The ground-state spin of Fe₈ as a butterfly with four outer sites

All 8 sites are Fe³⁺ (s = 5/2). H = Σ J Sᵢ·Sⱼ over 13 bonds (model values, cm⁻¹):
J = 60 on 3–5, 3–7, 4–6, 4–8
J = 50 on 1–3, 1–4, 2–3, 2–4
J = 30 on 1–2
J = 20 on 1–5, 1–6, 2–7, 2–8
Without diagonalizing, which total spin from 0 to 20 has the least energy E(S)? M is the total Sᶻ.

Bounds, including those in the coupled state's steps, are rounded outwards (lower ones down, upper ones up) unless marked “about”. Differences and the percentage come from the printed bounds.

Lieb–Mattis fails on the loop 1–2–3–1, with its 3 antiferromagnetic bonds. A best collinear state turns 3, 4 down and frustrates 1–2, 1–5, 1–6, 2–7, 2–8, for an energy −3437.5 + 2×687.5 = −2062.5 and |M| = 10.

S(A) sums the spins on the sites A, and a ⊗ b → c gives the sizes of two spins and of their sum. In a coupled state Sᵢ acts as gᵢS(A) (projection theorem), with g = 1 at first. Joining A to B adds the energy K times the product S(A)·S(B), where K = Σ J gᵢgⱼ over the bonds between them:
  Align S(1,8) to 5: g = 1/2.
  Align S(5,7) to 5: g = 1/2.
  S(1,8) with S₂, 5 ⊗ 5/2 → 13/2: product (48.75 − 30 − 8.75)/2 = 5, K = 30×(1/2) + 20×(1/2) = 25, energy 125; g scales by (30 + 5)/48.75 = 28/39 and 11/39.
  S(1,2,8) with S₆, 13/2 ⊗ 5/2 → 9: product (90 − 48.75 − 8.75)/2 = 16.25, K = 20×(14/39) = 280/39, energy 350/3; g scales by (48.75 + 16.25)/90 = 13/18 and 5/18.
  S(1,2,6,8) with S₄, 9 ⊗ 5/2 → 13/2: product (48.75 − 90 − 8.75)/2 = −25, K = 50×(7/27) + 50×(11/54) + 60×(5/18) + 60×(7/27) = 1495/27, energy −37375/27; g scales by (90 − 25)/48.75 = 4/3 and −1/3.
  S(1,2,4,6,8) with S(5,7), 13/2 ⊗ 5 → 23/2: product (143.75 − 48.75 − 30)/2 = 32.5, K = 20×(28/81)×(1/2) + 20×(22/81)×(1/2) = 500/81, energy 16250/81; g scales by (48.75 + 32.5)/143.75 = 13/23 and 10/23.
  S(1,2,4…8) with S₃, 23/2 ⊗ 5/2 → 9: product (90 − 143.75 − 8.75)/2 = −31.25, K = 50×(364/1863) + 50×(286/1863) + 2×60×(5/23) > 43.5319, energy < −1360.37.
So min E ≤ 125 + 350/3 − 37375/27 + 16250/81 − 1360.37 < −2302.3, with S = 9. A matrix-product state certifies E(8) ≤ −2382.1. Any sector with a lower bound above that is out.

Split H − 395M into solvable pieces, whose minima add up to a lower bound. M′ is a piece's own M:
  10 S₃·S(5,7) − 37.5M′ is least at 5/2 ⊗ 5 → 7/2: 10×(−11.5) − 37.5×(7/2) = −246.25; likewise S₄·S(6,8)
  15 S₃·S(1,5,7) − 90M′ is least at 5/2 ⊗ 15/2 → 5: 15×(−21.25) − 90×5 = −768.75; likewise S₃·S(2,5,7), S₄·S(1,6,8) and S₄·S(2,6,8)
  7.5 S(1,2,3)² − 37.5M′ is least at spin 3/2: 7.5×3.75 − 37.5×(3/2) = −28.125; likewise S(1,2,4)²
  10 S(1,3,5)² − 70M′ is least at spin 5/2: 10×8.75 − 70×(5/2) = −87.5; likewise S(1,4,6)², S(2,3,7)² and S(2,4,8)²
Bonds in several pieces get their full J: 2×15 = 30 on 1–2; 20 + 2×15 = 50 on 1–3; 20 + 2×15 + 10 = 60 on 3–5 (and bonds equivalent by symmetry). The pieces' fields total 2×90 + 2×70 + 2×37.5 = 395 on 1, 2, 3, 4; 2×90 + 70 + 37.5 = 287.5 on 5, 6, 7, 8. The field missing on single spins costs at most 4×107.5×(5/2) = 1075. Subtract the squares' s(s+1) terms, 1443.75. The sum is −2×246.25 − 4×768.75 − 2×28.125 − 4×87.5 − 1075 − 1443.75 = −6492.5, so at M = S, E(S) ≥ −6492.5 + 395S. That reaches −2382.1 at S ≈ 10.41, and excludes S ≥ 11.

A moment bound minimizes ⟨H⟩ requiring only ⟨O†O⟩ ≥ 0 for spin polynomials O of a given degree (at degree 3, scalars and vectors on connected sites), and that S² acts as S(S+1) in the moments used. Optimality adds two facts about a sector's lowest state: ⟨[H, Sᵢ·Sⱼ×Sₖ]⟩ = 0, and ⟨[O, [H, O]]⟩ ≥ 0 for O = Σ c Sᵢ·Sⱼ. Certified bounds on E(S) (costs are for S = 8), with a dash where one wasn't run:
S | multiplets | degree 1 (10 moments, <0.1 s) ≥ | degree 2 (128, 0.1 s) ≥ | + optimality (128, 0.2 s) ≥ | + degree 3 (645, 1 s) ≥ | trial ≤
0 | 2666 | −2493.4 | −2184.8 | – | – | –
1 | 7700 | −2572.2 | −2221.7 | – | – | –
2 | 11,900 | −2627.9 | −2255.0 | – | – | –
3 | 14,875 | −2679.5 | −2285.8 | – | – | –
4 | 16,429 | −2727.4 | −2313.9 | – | – | –
5 | 16,576 | −2772.1 | −2339.5 | – | – | –
6 | 15,520 | −2813.7 | −2362.7 | – | – | –
7 | 13,600 | −2852.6 | −2382.4 | −2379.8 | −2369.4 | −2366.6
8 | 11,200 | −2888.8 | −2390.8 | −2389.5 | −2382.7 | −2382.1
9 | 8680 | −2916.9 | −2376.8 | −2376.3 | −2372.6 | −2372.4
10 | 6328 | −2921.6 | −2336.6 | – | – | –
The spins not listed are already excluded.

Degree 1 removes none; degree 2 removes S = 0 to 6, 9 and 10; optimality removes S = 7. E(8) is enclosed to 0.6 cm⁻¹ (0.025% of 2382.1). So the ground state has S = 8, and not the collinear 10. The lowest level of another spin lies between −2372.6 + 2382.1 = 9.5 and −2372.4 + 2382.7 = 10.3 cm⁻¹ higher. In H − hM, no higher spin crosses before h = 9.5 cm⁻¹, about 10 T at g = 2 (0.9337 cm⁻¹ per tesla).

Uncertified mean ⟨Sᶻᵢ⟩ at M = S = 8 in the last relaxation (trial state in brackets): 1.62 (1.61) on {1,2}, −2.12 (−2.12) on {3,4}, 2.25 (2.25) on {5,6,7,8}. Over all sites they add up to M, apart from rounding.